Cluster expansion of a lattice gas on the fcc lattice: how to share the energy among clusters

The infinite fcc lattice consists of the integer points (x, y, z) with x + y + z even, with metric R² = x² + y² + z². Each site has an occupation n = 0 or 1, and H = Σ V nᵢnⱼ + Σ W nᵢnⱼnₖ − Σ μ nᵢ, counting each pair once, with couplings labelled by symmetry class. W acts on every image of the equilateral triangle (0,0,0), (1,1,0), (1,0,1) (8 per site).

class | R² | example | pairs per site
1 | 2 | (0,0,0) to (1,1,0) | 6
2 | 4 | (0,0,0) to (2,0,0) | 3

Bound the ground-state energy per site, E₀, for (V₁, V₂, W, μ) = (4, −3, −1, 4), (6, −4, −1, 26) and (5, 1, 1, 11).

With spatial averages θ = ⟨n⟩, P = ⟨nᵢnⱼ⟩ and T = ⟨nᵢnⱼnₖ⟩, the energy per site is E = 6V₁P₁ + 3V₂P₂ + 8WT − μθ. If a cluster's energy ε averages to E over its symmetry images, then E₀ ≥ min ε. Equal shares divide each coefficient by the number of such terms in the cluster. Optimized shares, from a linear program, move weight between terms that are congruent under the lattice's symmetries. Consistent marginals also allow differences of congruent products that are not in H, which average to zero too. Every bound is checked exactly on all states. The clusters need not be nested, and a site's letter also stands for its value.

sites | cluster | terms in θ, P₁, P₂, T | states up to symmetry
6 | a (1,0,−1), b (1,−1,0), c (0,0,0), d (2,0,0), e (1,1,0), f (1,0,1) | 6, 12, 3, 8 | 10
7 | a (1,0,−1), b (1,−1,0), c (0,0,0), d (2,0,0), e (1,1,0), f (1,0,1), g (0,1,1) | 7, 15, 3, 11 | 40
10 | a (0,0,0), b (1,1,0), c (2,2,0), d (1,0,1), e (0,1,1), f (2,1,1), g (1,2,1), k (2,0,2), l (1,1,2), m (0,2,2) | 10, 24, 3, 20 | 90
13 | a (1,0,−1), b (0,1,−1), c (2,1,−1), d (1,2,−1), e (0,0,0), f (2,0,0), g (1,1,0), k (0,2,0), l (2,2,0), m (1,0,1), o (0,1,1), p (2,1,1), r (1,2,1) | 13, 36, 12, 32 | 288
14 | a (0,0,0), b (2,0,0), c (1,1,0), d (0,2,0), e (2,2,0), f (1,0,1), g (0,1,1), k (2,1,1), l (1,2,1), m (0,0,2), o (2,0,2), p (1,1,2), r (0,2,2), s (2,2,2) | 14, 36, 15, 32 | 554

The 7-site cluster can be checked by hand. The table below lists its states up to symmetry, with their sums of the terms in θ, P₁, P₂, T, and their energies.
For (4, −3, −1, 4), equal shares for (θ, P₁, P₂, T) are (−4/7, 8/5, −3, −8/11), which gives ε₁ ≥ −29/7. Better shares, whose longer fractions are not listed, reach −13/4.
For (6, −4, −1, 26), equal shares are (−26/7, 12/5, −4, −8/11), which gives ε₂ ≥ −464/35. Better shares, whose longer fractions are not listed, reach −13.
For (5, 1, 1, 11), equal shares are (−11/7, 2, 1, 8/11), which gives ε₃ ≥ −22/7. Adding (9/28)g − (19/28)(c + e + f) + (4/7)(a + b + d) − (1/4)(cg + eg + fg) + (1/4)(ce + cf + ef), which averages to 0, gives ε₃′ ≥ −9/4.

abcdefg | sums of its terms | 385ε₁ | 385ε₂ | 77ε₃ | 44ε₃′
0000000 | 0, 0, 0, 0 | 0 | 0 | 0 | 0
0000001 | 1, 0, 0, 0 | −220 | −1430 | −121 | −55
0000010 | 1, 0, 0, 0 | −220 | −1430 | −121 | −99
0000011 | 2, 1, 0, 0 | 176 | −1936 | −88 | −77
0000110 | 2, 1, 0, 0 | 176 | −1936 | −88 | −99
0000111 | 3, 3, 0, 1 | 908 | −1798 | 155 | 32
0001000 | 1, 0, 0, 0 | −220 | −1430 | −121 | −44
0001001 | 2, 0, 0, 0 | −440 | −2860 | −242 | −99
0001010 | 2, 1, 0, 0 | 176 | −1936 | −88 | −55
0001011 | 3, 2, 0, 0 | 572 | −2442 | −55 | −33
0001110 | 3, 3, 0, 1 | 908 | −1798 | 155 | 65
0001111 | 4, 5, 0, 2 | 1640 | −1660 | 398 | 196
0010110 | 3, 3, 0, 1 | 908 | −1798 | 155 | 32
0010111 | 4, 6, 0, 4 | 1696 | −1296 | 664 | 304
0011000 | 2, 0, 1, 0 | −1595 | −4400 | −165 | −99
0011001 | 3, 1, 1, 0 | −1199 | −4906 | −132 | −77
0011010 | 3, 2, 1, 0 | −583 | −3982 | 22 | −11
0011011 | 4, 4, 1, 1 | 149 | −3844 | 265 | 120
0011110 | 4, 5, 1, 2 | 485 | −3200 | 475 | 240
0011111 | 5, 8, 1, 5 | 1273 | −2698 | 984 | 512
0101000 | 2, 1, 0, 0 | 176 | −1936 | −88 | 0
0101001 | 3, 1, 0, 0 | −44 | −3366 | −209 | −55
0101010 | 3, 3, 0, 1 | 908 | −1798 | 155 | 109
0101011 | 4, 4, 0, 1 | 1304 | −2304 | 188 | 131
0101100 | 3, 2, 1, 0 | −583 | −3982 | 22 | 33
0101101 | 4, 3, 1, 0 | −187 | −4488 | 55 | 55
0101110 | 4, 5, 1, 2 | 485 | −3200 | 475 | 273
0101111 | 5, 7, 1, 3 | 1217 | −3062 | 718 | 404
0111100 | 4, 4, 2, 0 | −726 | −5104 | 286 | 165
0111101 | 5, 6, 2, 1 | 6 | −4966 | 529 | 296
0111110 | 5, 8, 2, 4 | 398 | −3958 | 1005 | 568
0111111 | 6, 11, 2, 7 | 1186 | −3456 | 1514 | 840
1101000 | 3, 3, 0, 1 | 908 | −1798 | 155 | 164
1101001 | 4, 3, 0, 1 | 688 | −3228 | 34 | 109
1101010 | 4, 5, 1, 2 | 485 | −3200 | 475 | 317
1101011 | 5, 6, 1, 2 | 881 | −3706 | 508 | 339
1101110 | 5, 8, 2, 4 | 398 | −3958 | 1005 | 601
1101111 | 6, 10, 2, 5 | 1130 | −3820 | 1248 | 732
1111110 | 6, 12, 3, 8 | 367 | −4352 | 1801 | 1048
1111111 | 7, 15, 3, 11 | 1155 | −3850 | 2310 | 1320

For (4, −3, −1, 4), take particles only at (0,0,0), with periods (2,0,0), (0,2,0), (0,0,2) (4-site cell, L1₂ order). Its moments (θ, P₁, P₂, T) are (1/4, 0, 1/4, 0), so E₀ ≤ −13/4. The table gives a lowest state of each cluster under equal shares, and its lower bounds. Gaps, in brackets, are relative to the ordering energy (a uniformly random configuration’s energy minus this one’s), 3/4 + 13/4 = 4. Consistent marginals gain nothing over optimized shares on these clusters. An entry “same” repeats the bound to its left.

sites | lowest state | equal | optimized
6 | 001100 | −13/3 (27%) | same
7 | 0011000 | −29/7 (22%) | −13/4
10 | 0000110000 | −19/5 (14%) | −13/4
13 | 0000110110000 | −55/13 (25%) | −13/4
14 | 11011000011011 | −332/35 (156%) | −13/4

So E₀ = −13/4. On 7 sites equal shares pick 0011000, which, averaged over the cluster's symmetries, gives ⟨a⟩ = 1/3 but ⟨g⟩ = 0, although these are congruent.

For (6, −4, −1, 26), take particles only where y ≡ 0 mod 2 (2-site cell, L1₀ order). Its moments are (1/2, 1/6, 1/2, 0), so E₀ ≤ −13. Gaps, in brackets, are relative to the ordering energy, −8 + 13 = 5. Consistent marginals gain nothing over optimized shares on these clusters.

sites | lowest state | equal | optimized
6 | 011110 | −40/3 (6.7%) | same
7 | 0111100 | −464/35 (5.1%) | −13
10 | 1010110101 | −68/5 (12%) | −13
13 | 0110110110110 | −16 (60%) | −13
14 | 11011000011011 | −856/35 (229%) | −13

So E₀ = −13.

For (5, 1, 1, 11), take particles only where 2x + z ≡ 0 mod 4 (4-site cell, D0₂₂ order). Its moments are (1/4, 0, 1/6, 0), so E₀ ≤ −9/4. Gaps, in brackets, are relative to the ordering energy, 15/4 + 9/4 = 6. Consistent marginals gain nothing over optimized shares on these clusters.

sites | lowest state | equal | optimized
6 | 001100 | −8/3 (6.9%) | same
7 | 0001001 | −22/7 (15%) | −9/4
10 | 1010000101 | −22/5 (36%) | −9/4
13 | 0001110000001 | −75/26 (11%) | −19/8 (2.1%)
14 | 11011000011011 | −136/35 (27%) | −9/4

So E₀ = −9/4. On 7 sites equal shares pick 0001001, which gives ⟨c⟩ = 0 but ⟨g⟩ = 1.

The linear programs for the two largest clusters took 0.1 s on 13 sites and 0.2 s on 14 sites.